Certified correlations of a spin-(½, ½, 2, ½) Heisenberg strip with four sites, one triangle, one square and one pendant spin per cell

Each cell n ∈ ℤ has spins aₙ, bₙ, cₙ and dₙ of lengths ½, ½, 2 and ½ (ħ = 1), and

H = Σₙ [aₙ·bₙ + 2 (aₙ·cₙ + bₙ·bₙ₊₁ + cₙ·dₙ) + bₙ·cₙ + cₙ·aₙ₊₁].

Bound the mean of O = dₙ·bₙ₊₁, averaged over n, in every ground state, and then other correlations.

Bounds, including those on probabilities, are rounded outwards (lower ones down, upper ones up). Widths and probabilities come from the printed bounds.

The spectrum of O runs from −0.75 to 0.25. A matrix-product state of bond dimension χ = 48 has energy at most U = −7.846 per cell. A ground state of H is a trial state for H + tΣₙO, so if that operator's energy is at least L(t), then t⟨O⟩ ≥ L(t) − U.

For t = 2, that operator is the sum of the translates of

K = a₂·b₂ + 2 a₂·c₂ + 0.25 b₁·c₁ + 0.75 b₂·c₂ + 2 b₁·b₂ + 2 c₁·d₁ + c₁·a₂ + 2 d₁·b₂.

The lowest sectors of K begin at −7.936 for total spin 1, −8.344 for 2 and −8.5654 for 3. So ⟨O⟩ ≥ (−8.566 + 7.846)/2 ≥ −0.360.

Averaged over translations, any state's density matrix on the consecutive sites b₁, c₁, d₁, a₂, b₂, c₂, d₂, a₃, b₃ (written b₁…b₃) has equal marginals on its first and last five spins. Minimizing the energy over all such matrices, at round values of t picked with hindsight from the optimization below, gives:

t | L(t) | ⟨O⟩
−10 | −9.607 | ≤ 0.177
−5 | −8.514 | ≤ 0.134
−2 | −8.129 | ≤ 0.142
1 | −8.093 | ≥ −0.247
2 | −8.208 | ≥ −0.181
5 | −9.037 | ≥ −0.239

With t optimized for each side, and shown rounded, the interval closes as follows. Each row rests on separate certificates, which are not printed. Widths are fractions of the operator's spectral range.

best cluster tried of each length, by L(0) | L(0) | best t (lower, upper) | ⟨O⟩ | width | time
b₁…c₂ | −8.371 | 4.0, −5.8 | −0.290 to 0.159 | 45% | 0.3 s
b₁…d₂ | −8.329 | 4.04, −5.1 | −0.281 to 0.144 | 43% | 0.3 s
a₁…d₂ | −8.318 | 4.0, −5.07 | −0.278 to 0.142 | 42% | 0.7 s
b₁…b₃ | −8.049 | 2.3, −3.4 | −0.179 to 0.128 | 31% | 2 s

Without any U, b₁…b₃ allows −0.75 to 0.25; with U = −5.77 (χ = 1), −0.593 to 0.25; with U = −7.422 (χ = 2), −0.315 to 0.215; with U = −7.733 (χ = 4), −0.223 to 0.156; with U = −7.823 (χ = 8), −0.189 to 0.134.

The same method bounds other means. The last two columns, from the density matrix that gives L(0) and from the trial state, are uncertified.

operator | spectral range | proved on b₁…b₃ | width | at L(0) | trial state
aₙ·bₙ | 1 | −0.066 to 0.208 | 27% | 0.084 | 0.092
aₙ·cₙ | 2.5 | −1.496 to −1.045 | 18% | −1.361 | −1.356
bₙ·cₙ | 2.5 | −1.406 to −0.124 | 51% | −0.756 | −0.784
bₙ·bₙ₊₁ | 1 | −0.497 to −0.076 | 42% | −0.379 | −0.311
cₙ·dₙ | 2.5 | −1.5 to −1.351 | 6.0% | −1.488 | −1.488
cₙ·aₙ₊₁ | 2.5 | −1.281 to −0.386 | 36% | −0.919 | −0.845
dₙ·aₙ₊₁ | 1 | 0.043 to 0.242 | 20% | 0.173 | 0.160
bₙ·dₙ | 1 | −0.016 to 0.236 | 25% | 0.136 | 0.142
dₙ·bₙ₊₁ | 1 | −0.179 to 0.128 | 31% | −0.012 | −0.014

These averages over n have consequences. The spins aₙ and cₙ are entangled for at least some n, as −1.045 < −1, the limit for separable states. The spins bₙ and cₙ add up to 3/2 with mean probability 44.9 to 96.3%. The spins cₙ and dₙ are entangled for at least some n, as −1.351 < −1. The spins cₙ and aₙ₊₁ add up to 3/2 with mean probability 55.4 to 91.3%. The signs of ⟨aₙ·bₙ⟩, ⟨bₙ·dₙ⟩ and ⟨dₙ·bₙ₊₁⟩ stay open.